Testing the correlations of five spins 1

Let Cᵢⱼ = ⟨Sᵢ·Sⱼ⟩, with ħ = 1. Does any state have these values?
  (a) C₁₂ = −0.7, C₁₃ = 0.2, C₁₄ = −1.9, C₁₅ = −0.6, C₂₃ = −1.1, C₂₄ = −0.3, C₂₅ = −0.1, C₃₄ = 0, C₃₅ = −0.6, C₄₅ = −0.5
  (b) C₁₂ = −0.5, C₁₃ = −1.1, C₁₄ = 0.4, C₁₅ = −1, C₂₃ = −0.2, C₂₄ = −0.4, C₂₅ = −1.6, C₃₄ = −1, C₃₅ = 0.2, C₄₅ = −0.5
  (c) C₁₂ = −0.7, C₁₃ = −0.8, C₁₄ = −0.2, C₁₅ = −0.6, C₂₃ = −0.6, C₂₄ = −1.3, C₂₅ = −0.4, C₃₄ = −0.5, C₃₅ = −0.2, C₄₅ = 0.1
  (d) C₁₂ = −0.2, C₁₃ = 0, C₁₄ = 0, C₁₅ = −2, C₂₃ = −0.5, C₂₄ = −1.2, C₂₅ = −0.5, C₃₄ = −0.8, C₃₅ = −0.5, C₄₅ = −0.2

(a) Each lies in a pair's range, [−2, 1]. The total spin S of a group fixes Σ Sᵢ·Sⱼ over its pairs at [S(S+1) − Σ s(s+1)]/2, and two groups with largest spins a ≥ b have a scalar product of at least −b(a + 1). So sums of C have floors, which the tables test on each group of sites.

For three sites, the sum over all pairs is at least (0 − 3·2)/2, at S = 0. The sum from each site in turn to the rest, such as C₁₂ + C₁₃, is at least (−1)·3.
sites | all pairs ≥ −3 | each site with the rest ≥ −3
1 2 3 | −1.6 | −0.5, −1.8, −0.9
1 2 4 | −2.9 | −2.6, −1, −2.2
1 2 5 | −1.4 | −1.3, −0.8, −0.7
1 3 4 | −1.7 | −1.7, 0.2, −1.9
1 3 5 | −1 | −0.4, −0.4, −1.2
1 4 5 | −3 | −2.5, −2.4, −1.1
2 3 4 | −1.4 | −1.4, −1.1, −0.3
2 3 5 | −1.8 | −1.2, −1.7, −0.7
2 4 5 | −0.9 | −0.4, −0.8, −0.6
3 4 5 | −1.1 | −0.6, −0.5, −1.1

For four sites, the sum over all pairs is at least (0 − 4·2)/2, at S = 0. The sum from each site in turn to the rest, such as C₁₂ + C₁₃ + C₁₄, is at least (−1)·4. The three ways of splitting them into two pairs give sums such as C₁₃ + C₁₄ + C₂₃ + C₂₄, of at least (−2)·3.
sites | all pairs ≥ −4 | each site with the rest ≥ −4 | two against two ≥ −6
1 2 3 4 | −3.8 | −2.4, −2.1, −0.9, −2.2 | −3.1, −3.7, −0.8
1 2 3 5 | −2.9 | −1.1, −1.9, −1.5, −1.3 | −1.6, −3, −1.2
1 2 4 5 | −4.1 | −3.2, −1.1, −2.7, −1.2 | −2.9, −2.1, −3.2
1 3 4 5 | −3.4 | −2.3, −0.4, −2.4, −1.7 | −3.1, −0.9, −2.8
2 3 4 5 | −2.6 | −1.5, −1.7, −0.8, −1.2 | −1, −1.7, −2.5

So no state has them: C₁₂ + C₁₄ + C₁₅ + C₂₄ + C₂₅ + C₄₅ = −0.7 − 1.9 − 0.6 − 0.3 − 0.1 − 0.5 = −4.1 is 2.5% beyond its floor.

(b) Each lies in a pair's range, [−2, 1].

sites | all pairs ≥ −3 | each site with the rest ≥ −3
1 2 3 | −1.8 | −1.6, −0.7, −1.3
1 2 4 | −0.5 | −0.1, −0.9, 0
1 2 5 | −3.1 | −1.5, −2.1, −2.6
1 3 4 | −1.7 | −0.7, −2.1, −0.6
1 3 5 | −1.9 | −2.1, −0.9, −0.8
1 4 5 | −1.1 | −0.6, −0.1, −1.5
2 3 4 | −1.6 | −0.6, −1.2, −1.4
2 3 5 | −1.6 | −1.8, 0, −1.4
2 4 5 | −2.5 | −2, −0.9, −2.1
3 4 5 | −1.3 | −0.8, −1.5, −0.3

So no state has them: C₁₂ + C₁₅ + C₂₅ = −0.5 − 1 − 1.6 = −3.1 is 3.3% beyond its floor.

(c) Each lies in a pair's range, [−2, 1].

sites | all pairs ≥ −3 | each site with the rest ≥ −3
1 2 3 | −2.1 | −1.5, −1.3, −1.4
1 2 4 | −2.2 | −0.9, −2, −1.5
1 2 5 | −1.7 | −1.3, −1.1, −1
1 3 4 | −1.5 | −1, −1.3, −0.7
1 3 5 | −1.6 | −1.4, −1, −0.8
1 4 5 | −0.7 | −0.8, −0.1, −0.5
2 3 4 | −2.4 | −1.9, −1.1, −1.8
2 3 5 | −1.2 | −1, −0.8, −0.6
2 4 5 | −1.6 | −1.7, −1.2, −0.3
3 4 5 | −0.6 | −0.7, −0.4, −0.1

For four sites, the sum over all pairs is at least (0 − 4·2)/2, at S = 0. The sum from each site in turn to the rest, such as C₁₂ + C₁₃ + C₁₄, is at least (−1)·4. The three ways of splitting them into two pairs give sums such as C₁₃ + C₁₄ + C₂₃ + C₂₄, of at least (−2)·3.
sites | all pairs ≥ −4 | each site with the rest ≥ −4 | two against two ≥ −6
1 2 3 4 | −4.1 | −1.7, −2.6, −1.9, −2 | −2.9, −2, −3.3
1 2 3 5 | −3.3 | −2.1, −1.7, −1.6, −1.2 | −2.4, −2.1, −2.1
1 2 4 5 | −3.1 | −1.5, −2.4, −1.4, −0.9 | −2.5, −2.5, −1.2
1 3 4 5 | −2.2 | −1.6, −1.5, −0.6, −0.7 | −1.5, −1.8, −1.1
2 3 4 5 | −2.9 | −2.3, −1.3, −1.7, −0.5 | −2.4, −1.4, −2

So no state has them: C₁₂ + C₁₃ + C₁₄ + C₂₃ + C₂₄ + C₃₄ = −0.7 − 0.8 − 0.2 − 0.6 − 1.3 − 0.5 = −4.1 is 2.5% beyond its floor.

(d) Each lies in a pair's range, [−2, 1].

sites | all pairs ≥ −3 | each site with the rest ≥ −3
1 2 3 | −0.7 | −0.2, −0.7, −0.5
1 2 4 | −1.4 | −0.2, −1.4, −1.2
1 2 5 | −2.7 | −2.2, −0.7, −2.5
1 3 4 | −0.8 | 0, −0.8, −0.8
1 3 5 | −2.5 | −2, −0.5, −2.5
1 4 5 | −2.2 | −2, −0.2, −2.2
2 3 4 | −2.5 | −1.7, −1.3, −2
2 3 5 | −1.5 | −1, −1, −1
2 4 5 | −1.9 | −1.7, −1.4, −0.7
3 4 5 | −1.5 | −1.3, −1, −0.7

sites | all pairs ≥ −4 | each site with the rest ≥ −4 | two against two ≥ −6
1 2 3 4 | −2.7 | −0.2, −1.9, −1.3, −2 | −1.7, −1.5, −2.2
1 2 3 5 | −3.7 | −2.2, −1.2, −1, −3 | −3, −3.2, −1.2
1 2 4 5 | −4.1 | −2.2, −1.9, −1.4, −2.7 | −3.7, −3.6, −0.9
1 3 4 5 | −3.5 | −2, −1.3, −1, −2.7 | −3.3, −3, −0.7
2 3 4 5 | −3.7 | −2.2, −1.8, −2.2, −1.2 | −3, −2, −2.4

So no state has them: C₁₂ + C₁₄ + C₁₅ + C₂₄ + C₂₅ + C₄₅ = −0.2 − 2 − 1.2 − 0.5 − 0.2 = −4.1 is 2.5% beyond its floor.